Two fermions and an impurity in a one-dimensional trap

Two identical fermions A of mass 3 and an atom B of mass 2 move on a continuous line, each in a harmonic trap with ħ = ω = 1. Pairs repel by gδ(x − x′), with g(AB) = 3. E is the lowest level of odd parity of the internal motion, without the centre of mass's ½.

Bounds are rounded outwards (lower ones down, upper ones up). Gaps come from the printed numbers.

In mass-scaled coordinates this is a plane oscillator, where a pair of reduced mass μ makes a δ line of strength γ = g√μ: 3√(6/5) = 3.2863 for AB. Each ordering fills a wedge of angle φ, with cos²φ = (3/2) × (6/5)/3² = 1/5 (63.435°) for AAB and cos²φ = (6/5) × (6/5)/2² = 9/25 (53.130°) for ABA. Free levels are 2, 4, 4, 6, 6, 6, 8, 8, …, and hard cores on all three pairs give 1 + 180°/63.435° in AAB, so 2 ≤ E ≤ 3.838.

In the free state with (0, 1) quanta along and across AA, √π V = 2 × 3.2863 × 4/5 ≈ 5.258, so first order estimates 2 + 5.258/√π = 4.967, beyond even the hard-core value.

Weinstein weakens each line by letting it act on only n Hermite modes. With G their free resolvent, each negative eigenvalue of 1/γ + G(ε) is a level lifted above ε. Take ε = 3.25 and the mode x exp(−x²/2), which leaves 1.75 for the motion across. On one line G = Γ(−0.625)/2Γ(−0.125) = 0.2175. Between lines whose directions differ by θ, √π G = Σⱼ C(2j, j) 4⁻ʲ cos²ʲ⁻¹θ (cos²θ − 2j sin²θ)/(2j + 2 − ε):
AB and the other AB, θ = 180° − 53.130°: −√(9/25) × [−1/1.25 − (23/50)/0.75 − (297/1000)/2.75 − 0.141/4.75 − 0.0607/6.75 + …], so the whole series gives G = 0.5295.
On the normalized difference of the AB modes, 1/γ + G = 0.3043 + 0.2175 − 0.5295 ≈ −0.0077. Of one free level under 3.25, none can stay, so E ≥ 3.25. At 3.3, 0.034 lifts zero of one, too few.

Rayleigh–Ritz with polynomials in each wedge's polar coordinates gives upper bounds. Gaps are relative to the shift from 2, about 1.36.
n | trial functions | lower | upper | gap | time
1 | hard cores | 3.25 | 3.84 | 43% | 20 ms
2 | 12 | 3.352 | 3.371 | 1.4% | 20 ms
4 | 40 | 3.35800 | 3.35858 | 0.043% | 30 ms
8 | 84 | 3.358492 | 3.358563 | 0.0052% | 40 ms
16 | 180 | 3.358552 | 3.358563 | 0.00081% | 70 ms
32 | 288 | 3.3585610 | 3.3585627 | 0.00013% | 0.15 s
So 3.3585610 ≤ E ≤ 3.3585627.

The same methods enclose the other low levels of this symmetry.
level | free | bounds (lower at n = 8) | all cores hard
second | 4 | [4.078662, 4.078668] | 1 + 180°/53.130° ≈ 4.388 in ABA
third | 4 | [5.26600, 5.26631] | 3 + 180°/63.435° ≈ 5.838 in AAB
fourth | 6 | [6.065442, 6.065457] | 3 + 180°/53.130° ≈ 6.388 in ABA
fifth | 6 | [6.419613, 6.419616] | 1 + 360°/63.435° ≈ 6.675 in AAB
sixth | 6 | [7.19309, 7.19388] | 5 + 180°/63.435° ≈ 7.838 in AAB

Scaling all couplings:
g(AB) | lower at n = 16 | upper
0.3 | 2.2710759 | 2.2710762
1.5 | 2.9666621 | 2.9666679
6 | 3.6274762 | 3.6274860
30 | 3.8075624 | 3.8075680